A particle in a convex octagon

The vertices are A(1, 0), B(4, 0), C(10, 2), D(8, 7), E(5, 8), F(1, 9), G(0, 2) and H(0, 1). Bound the lowest eigenvalue λ of the continuum −∇² with hard walls.

Bounds are rounded outwards (lower ones down, upper ones up), and mean energies are rounded up. Gaps and errors come from the printed bounds.

Each side has a linear function d that vanishes on it, and a point's distance from it is d/|∇d|.

side | function | length | value at (4, 4) | length/distance
AB | d₁ = y | 3 | 4 | 3/4
BC | d₂ = 3y + 4 − x | 2√10 | 12 | 5/3
CD | d₃ = 54 − 5x − 2y | √29 | 26 | 29/26
DE | d₄ = 29 − x − 3y | √10 | 13 | 10/13
EF | d₅ = 37 − x − 4y | √17 | 17 | 1
FG | d₆ = 7x + 2 − y | 5√2 | 26 | 25/13
GH | d₇ = x | 1 | 4 | 1/4
HA | d₈ = x + y − 1 | √2 | 7 | 2/7

The area is S = 64.5, the perimeter P = 31.480, and the last column adds up to Q = 7.7601. As 11d₂ + 10d₄ + 3d₆ = 340, the inradius is R ≤ 340/(11√10 + 10√10 + 15√2) ≤ 3.881. With j = 2.4048255… the first zero of J₀, the classical inequalities for convex regions give:

name | inequality | bound
Hersch | λ ≥ (π/2R)² | 0.1638
Makai | λ ≥ (πP/4S)² | 0.1469
Faber–Krahn | λ ≥ πj²/S | 0.2816
Pólya–Szegő | λ ≤ j²Q/2S | 0.3479
Pólya | λ ≤ (πP/2S)² | 0.5878

Next, |∇ψ|² = (1/10)(∂xψ + 3∂yψ)² + (1/10)(3∂xψ − ∂yψ)². The longest chords in these directions are (36/13)×(1, 3) (between A and (49/13, 108/13)) and (35/11)×(3, −1) (between C and (5/11, 57/11)). On a chord t×v, the squared derivative along v costs at least π²/t², so λ ≥ π²(169/12960 + 121/12250) ≥ 0.2261.

Barta's bound is the infimum of −∇²φ/φ for a positive φ. With φ = d₂ d₃^0.5 d₄^0.2 d₅^0.7 d₆^0.8 d₇^0.1 d₈^0.4 that ratio is

7.25/d₃² + 1.6/d₄² + 3.57/d₅² + 8/d₆² + 0.09/d₇² + 0.48/d₈² + 1/(d₂d₃) + 3.2/(d₂d₄) + 15.4/(d₂d₅) + 16/(d₂d₆) + 0.2/(d₂d₇) − 1.6/(d₂d₈) − 2.2/(d₃d₄) − 9.1/(d₃d₅) + 26.4/(d₃d₆) + 0.5/(d₃d₇) + 2.8/(d₃d₈) − 3.64/(d₄d₅) + 1.28/(d₄d₆) + 0.04/(d₄d₇) + 0.64/(d₄d₈) + 3.36/(d₅d₆) + 0.14/(d₅d₇) + 2.8/(d₅d₈) − 1.12/(d₆d₇) − 3.84/(d₆d₈) − 0.08/(d₇d₈).

Exact Bernstein coefficients on 24 triangles show it to be at least 0.22. At (4, 4), where d = (4, 12, 26, 13, 17, 26, 4, 7), it is 0.2211. This bound is below Faber–Krahn's.

Crouzeix–Raviart elements prove λ₂ ≥ 0.711, so Temple's bound is mean − variance/(0.711 − mean). The trial states are d₁d₂d₃d₄d₅d₆d₇d₈ times a polynomial. The mean energy and variance below belong to the polynomial that is best for Temple, and Rayleigh's upper bound has its own.

degree | terms | mean | variance | Temple | Rayleigh | gap/Rayleigh | time
0 | 1 | 0.3753 | 0.108 | 0.0535 | 0.3753 | 86% | 9 ms
1 | 3 | 0.3748 | 0.10336 | 0.0673 | 0.3585 | 81% | 10 ms
2 | 6 | 0.3638 | 0.09749 | 0.0830 | 0.3290 | 75% | 10 ms
4 | 15 | 0.3806 | 0.08408 | 0.1261 | 0.3162 | 60% | 20 ms
6 | 28 | 0.3851 | 0.07542 | 0.1536 | 0.3115 | 51% | 40 ms
8 | 45 | 0.3841 | 0.06941 | 0.1717 | 0.3095 | 45% | 60 ms

Lehmann–Goerisch with 1106 quintic finite-element functions gives 0.3071995 ≤ λ ≤ 0.3071998. Measured from the latter, Temple's error at degree 8 is about 59 times Rayleigh's. At E, with 175.6°, ψ grows as r^1.03, but these polynomials as r².